Weighted clusters for the mixed-field Ising antiferromagnet on the pendant-spin triakis triangular lattice, J = (1, 1, 1, 1), g = 2, h = 0.8

Spins 1/2 with Pauli matrices X, Y, Z sit on the infinite triakis triangular lattice with one extra site hanging from every site. Its 2D cell has six sites (A, B1, B2, C, D1, D2), and A(1,0) is A shifted by (1,0) cells. Each cell's twelve bonds form four symmetry classes:
class 1, J₁ = 1: A–A(1,0), A–A(0,1), A–A(1,−1) (making a connected net)
class 2, J₂ = 1: A–B1, A–B1(−1,0), A–B1(0,−1), A–B2, A–B2(1,0), A–B2(0,1) (making a connected net)
class 3, J₃ = 1: A–C (to the pendant sites, making dimers)
class 4, J₄ = 1: B1–D1, B2–D2 (to the pendant sites, making dimers)
H = Σ J ZᵢZⱼ − h Σ Xᵢ − g Σ Zᵢ counts each bond once, with g = 2 and h = 0.8. Bound the ground-state energy per site, e.

Bounds are rounded outwards (lower ones down, upper ones up). Gaps and percentages come from the printed numbers.

Let z₁, z₂, z₃, z₄ be the means of ⟨ZZ⟩ over each class, x(A), x(B), x(C), x(D) those of ⟨X⟩ over each letter's sites and m(A), m(B), m(C), m(D) those of ⟨Z⟩ over each letter's sites. Then e = 0.5 z₁ + z₂ + (1/6)z₃ + (1/3)z₄ − (2/15)x(A) − (4/15)x(B) − (2/15)x(C) − (4/15)x(D) − (1/3)m(A) − (2/3)m(B) − (1/3)m(C) − (2/3)m(D). A site's X term anticommutes with its half of its bonds plus its Z term, of norm 8.5 at an A site, 4 at a B site, 2.5 at a C site and 2.5 at a D site. Their squares add, so e ≥ −(1/6)√(0.8² + 8.5²) − (1/3)√(0.8² + 4²) − (1/6)√(0.8² + 2.5²) − (1/3)√(0.8² + 2.5²) ≥ −4.0952.

Any state bounds e from above. These repeat a unit along the given cell vectors, perhaps with commuting or disjoint gates on top, so that interval arithmetic can evaluate them on the infinite lattice.
optimized unit | repeated by | e ≤
18 unentangled spins | (1,1) (1,−2) | −1.9643
18 spins with 36 commuting gates exp(−iθSᶻSᶻ), one a bond, in local axes | (1,1) (1,−2) | −1.9677
one 16-site and one 2-site cluster | (1,1) (1,−2) | −1.9669
one 16-site and one 2-site cluster joined by one 4-site gate | (1,1) (1,−2) | −1.9673

For Anderson's cluster bound, spread one cell's total couplings, 3 for z₁, 6 for z₂, 1 for z₃, 2 for z₄, −0.8 for x(A), −1.6 for x(B), −0.8 for x(C), −1.6 for x(D), −2 for m(A), −4 for m(B), −2 for m(C) and −4 for m(D), over the matching terms in a cluster, to make an operator W. Averaged over its symmetry copies, ⟨W⟩ = 6e in the ground state, so e ≥ λ/6 for its lowest eigenvalue λ. The weights can be tuned, and other terms added with weights that cancel over equivalent places, since neither changes that average. These are four of 8 clusters tried with tuned weights, each the best trade-off of bound and simplicity in its size range, except IV, picked as a weaker contrast:
I, B1 with its four neighbours and three further sites: B1, D1, A, A(1,0), A(0,1), C, C(1,0), C(0,1)
II, a class-2 bond with eight of its 13 neighbours: A, B1, C, D1, A(1,0), A(0,1), B2(1,0), B2(0,1), A(1,−1), A(−1,1)
III, B1 with its four neighbours and six further sites: B1, D1, A, A(1,0), A(0,1), A(1,1), A(1,−1), A(−1,1), C, C(1,0), C(0,1)
IV, B1 with its four neighbours and six further sites: B1, D1, A, A(1,0), A(0,1), C, C(1,0), C(0,1), B2, B2(2,0), B2(0,2)

The table has certified lower bounds on e, with the number of free weights in brackets. The gap is from a row's best bound to the best trial state's energy, relative to that energy's magnitude, 1.9677.
cluster | sites | bonds by class | equal weights | tuned weights | added pair terms | added three-site terms | gap | seconds
I | 8 | 3+3+3+1 | −1.9932 | none free | none free | none free | 1.3% | <0.1
II | 10 | 7+9+1+1 | −2.2319 | −1.9786 (13) | −1.9753 (63) | not run | 0.39% | 5
III | 11 | 9+3+3+1 | −2.8099 | −1.9770 (3) | −1.9754 (13) | −1.9749 (69) | 0.37% | 6
IV | 11 | 3+6+3+1 | −2.1453 | −1.9931 (3) | −1.9918 (13) | −1.9918 (35) | 1.2% | 3
On III, tuned weights close 99% of the gap from −2.8099, added pair terms 0.19% and added three-site terms 0.059%. The 10 sites of II beat the 11 of IV by 0.0165.

Number the sites of III from 1 to 11. Each row's terms share its weight evenly.
for | terms | equal weight | mean in a ground state of that W | tuned weight
z₁ | 3–4, 3–5, 4–5 | 1 | 0.995 | 2.2
z₁ | 3–7, 3–8, 4–6, 4–7, 5–6, 5–8 | 2 | −0.989 | 0.8
z₂ | 1–3, 1–4, 1–5 | 6 | −0.980 | 6
z₃ | 3–9, 4–10, 5–11 | 1 | −0.964 | 1
z₄ | 1–2 | 2 | 0.769 | 2
x(A) | 3, 4, 5 | −0.4 | 0.069 | −0.7
x(A) | 6, 7, 8 | −0.4 | 0.132 | −0.1
x(B) | 1 | −1.6 | 0.189 | −1.6
x(C) | 9, 10, 11 | −0.8 | 0.258 | −0.8
x(D) | 2 | −1.6 | 0.619 | −1.6
m(A) | 3, 4, 5 | −1 | −0.998 | −2.5
m(A) | 6, 7, 8 | −1 | 0.991 | 0.5
m(B) | 1 | −4 | 0.982 | −4
m(C) | 9, 10, 11 | −2 | 0.966 | −2
m(D) | 2 | −4 | 0.785 | −4
Equal weights let z₁ be −0.989 on 3–7 but 0.995 on the equivalent 3–4. Tuning gives these two terms the weights 0.13 and 0.73, and both means become −0.125 in a mixture of the tuned W's lowest states. With these rounded weights, interval Cholesky factorization proves W ≥ −11.8656, so e ≥ −1.9776. The table's −1.9770 comes from a separate certificate, with the weights tuned to seven decimals.

That optimum still tells apart operators that the lattice makes equivalent. Added terms equalize the set below, the best of up to four tried, using one of the ten further free weights.
added terms | mean beforehand | weight
Y₃Y₄, Y₃Y₅, Y₄Y₅ | 0.200 | 0.22
Y₃Y₇, Y₄Y₆, Y₅Y₆, Y₄Y₇, Y₃Y₈, Y₅Y₈ | 0.128 | −0.22
The 15 earlier weights are now 2.66, 0.34, 6, 1, 2, −0.81, 0.01, −1.6, −0.8, −1.6, −2.21, 0.21, −4, −2, −4. With this rounding, W ≥ −11.8555, so e ≥ −1.9760, a gain of 0.0016. The table's −1.9754 comes from a separate certificate, with all 13 free weights tuned to seven decimals.

The best lower bound is the table's entry for III with added three-site terms, whose certificate isn't printed. So −1.9749 ≤ e ≤ −1.9677, which is 0.0034 to 0.0106 below the unentangled state's −1.9643.
uncertified mean | optimum of cluster III | best trial state | difference × coefficient in e
z₁ | −0.1418 | −0.2222 | −0.0402
z₂ | −0.3889 | −0.3553 | 0.0336
z₃ | −0.4354 | −0.4130 | 0.0037
z₄ | 0.7295 | 0.7370 | 0.0025
x(A) | 0.4745 | 0.3201 | 0.0206
x(B) | 0.3465 | 0.3407 | 0.0015
x(C) | 0.3602 | 0.3675 | −0.0010
x(D) | 0.6068 | 0.6083 | −0.0004
m(A) | −0.4053 | −0.3760 | −0.0098
m(B) | 0.9300 | 0.9386 | −0.0057
m(C) | 0.9187 | 0.9136 | 0.0017
m(D) | 0.7935 | 0.7927 | 0.0005
The last column adds up to 0.0070, which differs from cluster III's gap of 0.0072 owing to rounding.

Retuning cluster III, without added terms, at other values of h gives these bounds, beside some of its uncertified means:
h | e ≥ | x(A) | x(B) | x(C) | x(D)
0.2 | −1.7912 | 0.10 | 0.10 | 0.11 | 0.20
0.4 | −1.8304 | 0.23 | 0.19 | 0.21 | 0.37
0.6 | −1.8935 | 0.37 | 0.27 | 0.29 | 0.50
1 | −2.0777 | 0.63 | 0.42 | 0.42 | 0.68
1.2 | −2.1925 | 0.71 | 0.49 | 0.49 | 0.73
1.6 | −2.4550 | 0.82 | 0.61 | 0.59 | 0.79
Used as a trial state at another h, the original ground state has energy e + (−(1/6)x(A) − (1/3)x(B) − (1/6)x(C) − (1/3)x(D))(h − 0.8), which can't be below that row's bound. Since e ≤ −1.9677, h = 1 gives (1/6)x(A) + (1/3)x(B) + (1/6)x(C) + (1/3)x(D) ≤ (−2.0777 + 1.9677)/(−0.2) ≤ 0.550 and h = 0.6 gives (1/6)x(A) + (1/3)x(B) + (1/6)x(C) + (1/3)x(D) ≥ (−1.8935 + 1.9677)/0.2 ≥ 0.371.